Delsarte–Yudin and Cohn–Woo three-point bounds for 60 particles on the sphere S⁹ with the logarithmic repulsion −ln r

N = 60 classical particles lie on the unit sphere in ℝ¹⁰, and r is the chord between two. The energy E sums −ln r over all 1770 pairs, and E₀ is its minimum.

Bounds are rounded outwards (lower ones down, upper ones up). The percentages that pairs and triples leave or close come from the printed bounds.

With t = x·y = 1 − r²/2, a pair has f(t) = −½ ln(2 − 2t). The zonal polynomials of S⁹ are P₁ = t, P₂ = (10t² − 1)/9, P₃ = (4t³ − t)/3, P₄ = (56t⁴ − 24t² + 1)/33, … By the addition theorem, each structure factor S_k = 1 + (1/30) Σ_pairs P_k(t) is a sum of squares. For h = Σ c_k P_k,
E = 1800 c₀ − 30 h(1) + Σ_pairs (f − h) + 30 Σ_(k≥1) c_k S_k,
so E₀ ≥ 1800 c₀ − 30 h(1) if h ≤ f and c₁, c₂, … ≥ 0.

Where should h touch f? The uniform moments are ⟨t^j⟩ = 0, 1/10, 0, 1/40, … If S₁ to S_m vanished, a particle's 59 partners would have Σ t^j = 60⟨t^j⟩ − 1 = −1, 5, −1, 1/2, … up to j = m. Rule m, the Gauss or Radau quadrature for these sums, puts w partners at each root t of a polynomial. As f's derivatives are nonnegative, its Hermite interpolant there is an h ≤ f. Each has c_k ≥ 0, and proves E₀ ≥ 30 Σ w f. The last column is the rule's own 1 + Σ w P_(m+1)(t), which no real configuration can make negative. All entries are calculated from the unrounded t and w.
m | polynomial | t (w) | f(t) | lower bound | S_(m+1)
1 | 59t + 1 | −0.017 (59) | −0.3550 | −628.4 | −5.5
2 | (t + 1)(29t − 2) | −1 (4.74), 2/29 (54.26) | −0.6931, −0.3108 | −604.6 | −5.0
3 | 49t² + 9t − 4 | −0.392 (22.14), 0.208 (36.86) | −0.5119, −0.2298 | −594.128 | 0.16
At m = 4 the rule needs w = −0.18 at t = −1. Rule 3 has S₅ = 1.8, S₆ = 1.5, S₇ = 0.53, S₈ = 0.82, S₉ = 1.2, and nothing negative up to k = 16, so by duality those degrees add nothing.

For an explicit h of degree 3, round the nodes to −0.4, −0.4, 0.2, 0.2 (doubled where h is tangent). Calculated unrounded and shown to 6 decimals, f's divided differences are
order 0: −0.51481, −0.51481, −0.235002, −0.235002
order 1: 0.357143, 0.466346, 0.625
order 2: 0.182006, 0.264423
order 3: 0.137361
h = −0.51481 + 0.357143(t + 0.4) + 0.182006(t + 0.4)² + 0.137361(t + 0.4)²(t − 0.2)
= −0.347227 + 0.502748t + 0.264423t² + 0.137361t³
= −0.320785 + 0.537088 P₁ + 0.23798 P₂ + 0.103021 P₃.
Here f − h = (t + 0.4)²(t − 0.2)² f⁽⁴⁾(ξ)/24 ≥ 0, h(1) = 0.557304 and E₀ ≥ −594.14.

Could real particles follow rule 3? Call its shells A, B. The polynomials ℓ_a = Σ ℓ_ak P_k that are 1 on shell a and 0 on the others are 0.347 − 1.666 P₁, 0.653 + 1.666 P₁. Sums of their products would be uniform averages, so a pair in shell c, at t, would carry 60 Σ ℓ_ak ℓ_bk P_k(t)/n_k − ℓ_a(1)δ_bc − ℓ_b(1)δ_ac triangles with the other sides a and b, where n_k = 1, 10 counts harmonics. The table uses the unrounded t and ℓ.
ab on c | Gram determinant | count
AA on A | 0.419 | 3.335
AB on A | 0.713 | 17.804
BB on A | 0.726 | 19.057
AA on B | 0.713 | 10.693
AB on B | 0.726 | 11.446
BB on B | 0.888 | 24.415
The counts aren't all integers. About one particle, each of its B partners would see others at azimuthal cosines −0.455 (×11.446), 0.172 (×24.415), so (from the unrounded values) their structure factors on S⁸ would start 0, 0, 0.06, 0.71, 1.83, 1.12.

For three distinct particles x, y, z let u = x·y, v = x·z, p = y·z − uv and q = (1 − u²)(1 − v²). The zonal polynomials of the azimuths about x become Q₀ = 1, Q₁ = p, Q₂ = (9p² − q)/8, Q₃ = (11p³ − 3pq)/8, Q₄ = (143p⁴ − 66p²q + 3q²)/80, Q₅ = (39p⁵ − 26p³q + 3pq²)/16, … Averaged over triples, M_k[i, j] = 58⟨u^i v^j Q_k⟩ + ⟨u^(i+j) (1 − u²)^k⟩ is positive semidefinite, by the same addition theorem, and the Gram determinant requires q ≥ p². A semidefinite program adds this up to total degree D, and interval arithmetic verifies its bound.
D | moments | nearest shells t (w) with w > 0.06, uncertified | lower bound | seconds
6 | 22 | −0.39 (22.1), 0.21 (36.9) | no gain | 0.1
8 | 40 | −0.39 (22.1), 0.21 (36.9) | no gain | 0.3
10 | 66 | −0.39 (22.1), 0.21 (36.9) | no gain | 0.8
12 | 101 | −0.39 (22.1), 0.21 (36.9) | no gain | 1.9

The best of 1000 numerical descents has, numerically, 20 kinds of site, with t from −0.57 to 0.364. Its verified energy gives −594.128 ≤ E₀ ≤ −593.693. Random positions average −561.55, so the correlation energy (the amount that the upper bound saves) is 32.14. Pairs alone leave 1.4% of the correlation energy. Triples close 0% of that at D = 6, 0% at D = 8, 0% at D = 10 and 0% at D = 12, leaving 1.4%.